Moment hierarchy for the spin-1 Heisenberg model on the columnar dimer square lattice, J = (1, 0.6, 0.3)

Spins 1 sit on the infinite columnar dimer square lattice. Its 2D cell has two sites (A1, A2), and A2(−1,0) is A2 shifted by (−1,0) cells. Each cell's four bonds form three symmetry classes:
class 1, J₁ = 1: A1–A2 (making dimers)
class 2, J₂ = 0.6: A1–A2(−1,0) (making dimers)
class 3, J₃ = 0.3: A1–A1(0,1), A2–A2(0,1) (making chains)
H = Σ J Sᵢ·Sⱼ counts each bond once, with ħ = 1. Bound the ground-state energy per site, e.

Bounds and proved ranges are rounded outwards (lower ends down, upper ends up), and a tiny safety margin can shift even round values. Gaps and percentages come from the printed numbers.

Let c₁, c₂, c₃ be the means of ⟨S·S⟩ over each class. Then e = 0.5 c₁ + 0.3 c₂ + 0.3 c₃. Squares give a first bound. Their four-spin terms cancel by S×S = iS, and an unbonded pair is given its extreme S·S.
Let S be A1's spin, and L₁ the spin of A2, L₂ the spin of A2(−1,0) and L₃ the sum over A1(0,1), A1(0,−1). For U = −2.8 S − L₁ − 0.55 L₂ − 0.26 L₃ + iS×(L₁ + 0.55 L₂ + 0.26 L₃) and V = 2.8 + S·(L₁ + 0.55 L₂ + 0.26 L₃),
  0 ≤ U†·U + V² = 23.52 + 13.8 S·L₁ + 8.3325 S·L₂ + 4.1652 S·L₃ + 3L₁² + 3.3 L₁·L₂ + 1.56 L₁·L₃ + 0.9075 L₂² + 0.858 L₂·L₃ + 0.2028 L₃².
On average S·L₁ = c₁, S·L₂ = c₂, S·L₃ = 2c₃, L₁² = 2, L₁·L₂ ≤ 1, L₁·L₃ ≤ 2, L₂² = 2, L₂·L₃ ≤ 2 and L₃² ≤ 6, so 13.8 c₁ + 8.3325 c₂ + 8.3304 c₃ ≥ −40.6878.
Multiplying by 0.036 gives e ≥ −1.46477 + R, with the remainder R = 0.0032 c₁ + 0.00003 c₂ + 0.00011 c₃ (rounded away from zero). Since c₁ ≥ −2, c₂ ≥ −2 and c₃ ≥ −2, R ≥ −0.00668. So e ≥ −1.4715.

Any state bounds e from above. These repeat a unit along the given cell vectors, perhaps with commuting or disjoint gates on top, so that interval arithmetic can evaluate them on the infinite lattice.
optimized unit | repeated by | e ≤
four unentangled spins | (1,0) (0,2) | −1.1 + 10⁻⁶
four spins with 8 commuting gates exp(−iθSᶻSᶻ), one a bond, in local axes | (1,0) (0,2) | −1.2959
two 10-site clusters | (2,−2) (1,4) | −1.2903
one 8-site cluster joined by two 3-site and one 2-site gate | (2,0) (0,2) | −1.3201

The matrix ⟨P†Q⟩ over any list of operators is positive semidefinite in every state. A ground state averaged over symmetries keeps its energy, so entries can be equated under translations and 4 point operations, and many vanish or coincide by spin symmetries and time reversal. Optimizing over the remaining entries, or moments, is a semidefinite program, whose dual certificate is verified in interval arithmetic. The list is centred on A1, with 1 included, and reach is the sum of an operator's sites' distances from the centre, in bonds. For example, with A1, A2, A2(−1,0) as sites 0 to 2, the matrix's real part, summed over components, includes
P \ Q | S₀ | S₁ | S₂ | iS₀×S₁ | iS₀×S₂
S₀ | 2 | c₁ | c₂ | −c₁ | −c₂
S₁ | c₁ | 2 | ⟨S₁·S₂⟩ | c₁ | 0
S₂ | c₂ | ⟨S₁·S₂⟩ | 2 | 0 | c₂
iS₀×S₁ | −c₁ | c₁ | 0 | 4 − c₁ − ⟨(S₀·S₁)²⟩ | 2⟨S₁·S₂⟩ − Re⟨(S₀·S₁)(S₀·S₂)⟩
iS₀×S₂ | −c₂ | 0 | c₂ | 2⟨S₁·S₂⟩ − Re⟨(S₀·S₁)(S₀·S₂)⟩ | 4 − c₂ − ⟨(S₀·S₂)²⟩

rung | operators added (how many) | moments | e ≥ | relative gap to −1.3201 | uncertified c₁, c₂, c₃ | seconds
1 | Sᵢ to reach 1 (5) | 7 | −2.2001 | 67% | −2.00, −2.00, −2.00 | <0.1
2 | Sᵢ to reach 4 (41) | 64 | −2.2001 | 67% | −2.00, −2.00, −2.00 | <0.1
3 | Sᵢ·Sⱼ on bonds to reach 5 (36) | 153 | −2.2001 | 67% | −2.00, −2.00, −2.00 | <0.1
4 | Sᵢ×Sⱼ on bonds to reach 5 (36) | 311 | −1.3881 | 5.2% | −1.50, −1.16, −0.96 | 0.2
5 | rank-2 SᵢSⱼ on bonds to reach 5 (36) | 311 | −1.3881 | 5.2% | −1.50, −1.16, −0.96 | 0.2
6 | products of spins two steps apart to reach 2 (42) | 667 | −1.3722 | 3.9% | −1.49, −1.15, −0.94 | 0.4
7 | three-spin products to reach 3 (72) | 1304 | −1.3664 | 3.5% | −1.49, −1.14, −0.93 | 1
8 | Sᵢ to reach 8 (145); Sᵢ·Sⱼ on bonds to reach 9 (100); Sᵢ×Sⱼ on bonds to reach 11 (144); rank-2 SᵢSⱼ on bonds to reach 9 (100); products of spins two steps apart to reach 6 (282); three-spin products to reach 5 (136) | 6950 | −1.3562 | 2.7% | −1.48, −1.12, −0.92 | 140
Rank 2 is the symmetric traceless part of the tensor product, and pairs two steps apart get all three products. Three-spin products live on connected triples, as Sᵢ(Sⱼ·Sₖ) and Sᵢ·(Sⱼ×Sₖ). The levels of a two-arm star require 2c₃ ≥ −3, but rungs 1, 2 and 3 have −4.00, −4.00 and −4.00. Rung 4 has −1.92.

Starting from rung 7's −1.3664, each group of operators is either dropped or extended by one shell, and the extensions' gains were used to choose rung 8:
operators | e ≥ if dropped | next reach (how many) | moments | e ≥ if extended
Sᵢ | −1.3939 | 5 (61) | 1549 | −1.3636
Sᵢ·Sⱼ on bonds | −1.3700 | 7 (64) | 1449 | −1.3663
Sᵢ×Sⱼ on bonds | −1.3892 | 7 (64) | 1592 | −1.3624
rank-2 SᵢSⱼ on bonds | −1.3664 | 7 (64) | 1737 | −1.3664
products of spins two steps apart | −1.3705 | 4 (138) | 1898 | −1.3647
three-spin products | −1.3722 | 4 (88) | 1526 | −1.3662
Dropping Sᵢ costs most, 0.0275 or 59% of that rung's gap. Of the extensions that were run, that of Sᵢ×Sⱼ on bonds gains most, 0.004 or 8.6% of that rung's gap.

Rung 8 raises the −1.4715 worked out above to −1.3562, with a separate certificate that isn't printed. So −1.3562 ≤ e ≤ −1.3201, which is 0.2201 to 0.2562 below the unentangled state's −1.1. Quantum Monte Carlo on 960 sites at temperature 1/20 gives an uncertified −1.3409 ± 0.0003, 42% of the way from the lower bound to the upper. Minimizing and maximizing a mean under rung 7 and e ≤ −1.3201 bounds it too.
symmetry-averaged mean | rung 8, uncertified | best trial state | proved range
c₁ | −1.484 | −1.455 | −1.733 to −1.190
c₂ | −1.124 | −1.118 | −1.451 to −0.726
c₃ | −0.923 | −0.857 | −1.175 to −0.563
S·S on A1–A2(0,1) (2 steps) | 0.817 | not run | 0.519 to 0.969
S·S on A1–A2(−1,1) (2 steps) | 0.771 | not run | 0.439 to 0.956
S·S on A1–A1(1,1) (3 steps) | −0.746 | not run | −1.037 to −0.368
S·S on A1–A2(0,2) (3 steps) | −0.697 | not run | not run
S·S on A1–A1(1,2) (4 steps) | 0.682 | not run | not run

At other values of J₂, rung 7 and a state with commuting gates, its repeating unit and angles chosen afresh for each row, give these bounds, beside the rung's uncertified means:
J₂ | e ≥ | e ≤ | relative gap | c₁ | c₂ | c₃ | S·S on A1–A2(0,1)
0 | −1.1294 | −1.0202 | 11% | −1.76 | 0.00 | −0.82 | 0.71
0.2 | −1.1748 | −1.0996 | 6.8% | −1.67 | −0.71 | −0.90 | 0.79
0.4 | −1.2604 | −1.1920 | 5.7% | −1.57 | −0.97 | −0.93 | 0.82
0.8 | −1.4864 | −1.4095 | 5.5% | −1.42 | −1.26 | −0.91 | 0.81
1 | −1.6170 | −1.5313 | 5.6% | −1.35 | −1.35 | −0.89 | 0.79
1.4 | −1.9016 | −1.7937 | 6.0% | −1.22 | −1.49 | −0.82 | 0.73